Particular solutions in a convex quadrilateral

The vertices are A(0, 0), B(2, 0), C(6, 1) and D(1, 4), anticlockwise. Enclose the lowest eigenvalues of the continuum −∇² with hard walls.

Bounds are rounded outwards (lower ones down, upper ones up), and the relative error ε is rounded up.

In polar coordinates about a corner, with θ = 0 on the next side and continuous across the polygon, write [ν] = J_ν(1.35r) sin νθ. If ν is a multiple of 180°/angle, this vanishes on both adjacent sides. The sum u of the terms below solves −∇²u = 1.35²u exactly, and is fitted to be small on the walls. Every fit starts from an accurate finite-element estimate of the level.

corner | angle | terms | r, θ at (2, 1.5) | value there
A | 75.96° | −0.03[2.370] + 0.08[4.739] | 2.500, 36.9° | −0.013
B | 165.96° | 1.35[1.085] + 0.5[2.169] − 0.64[3.254] + 0.31[4.338] + 0.83[5.423] − 0.45[6.507] | 1.500, 76.0° | 0.859
C | 45° | −0.15[4] | 4.031, 23.8° | −0.059
D | 73.07° | 0.47[2.463] − 0.09[4.927] | 2.693, 35.8° | 0.215

side | u at its midpoint, corner by corner | proved bound on its size along the side
AB | −0.0053 + 0.0005 = −0.0048 | 0.0074
BC | 0.0150 − 0.0161 = −0.0011 | 0.016
CD | 0.0079 − 0.0007 = 0.0072 | 0.017
DA | 0.022 − 0.002 = 0.020 | 0.022

On the disc of radius 1.45 about (2, 1.5), the angular mean of u is 1.002 J₀(1.35r), whose square integrates to 1.002²π×1.45²(J₀² + J₁²), with J₀ = 0.248 and J₁ = 0.579 at the rim. So ‖u‖ ≥ 1.62. Then ε = (wall maximum)√area/‖u‖ ≤ 0.022√12.5/1.62 ≤ 0.049, and Moler–Payne puts a level between 1.35²/(1 ± ε), in [1.73, 1.92]. It is λ₁, since finite elements prove λ₂ ≥ 3.84. Longer sums, with the wavenumber refitted, give:

terms | relative error ε | lower | upper | time
16 | 0.013 | 1.809 | 1.857 | 70 ms
24 | 0.00042 | 1.8331 | 1.8347 | 90 ms
32 | 4.7×10⁻⁵ | 1.83379 | 1.83398 | 0.1 s
40 | 5.8×10⁻⁶ | 1.833875 | 1.833897 | 0.1 s
48 | 3.6×10⁻⁷ | 1.8338849 | 1.8338863 | 0.2 s

With one corner left out and all 32 terms placed at the others, ε is 0.016 without B (ν = 1.085), 0.0022 without C (ν = 4), 0.00051 without D (ν = 2.463) and 0.00044 without A (ν = 2.370).

Higher levels are enclosed in the same way, and numbered by finite-element bounds on their neighbours.

level | the one before ≤ | the next ≥ | ε, 48 terms | enclosure
2 | 1.84 | 4.75 | 3.3×10⁻⁷ | 3.8711143 to 3.8711169
3 | 3.88 | 6.42 | 3.1×10⁻⁶ | 4.796309 to 4.796340
4 | 4.80 | 7.93 | 2.5×10⁻⁶ | 6.497257 to 6.497290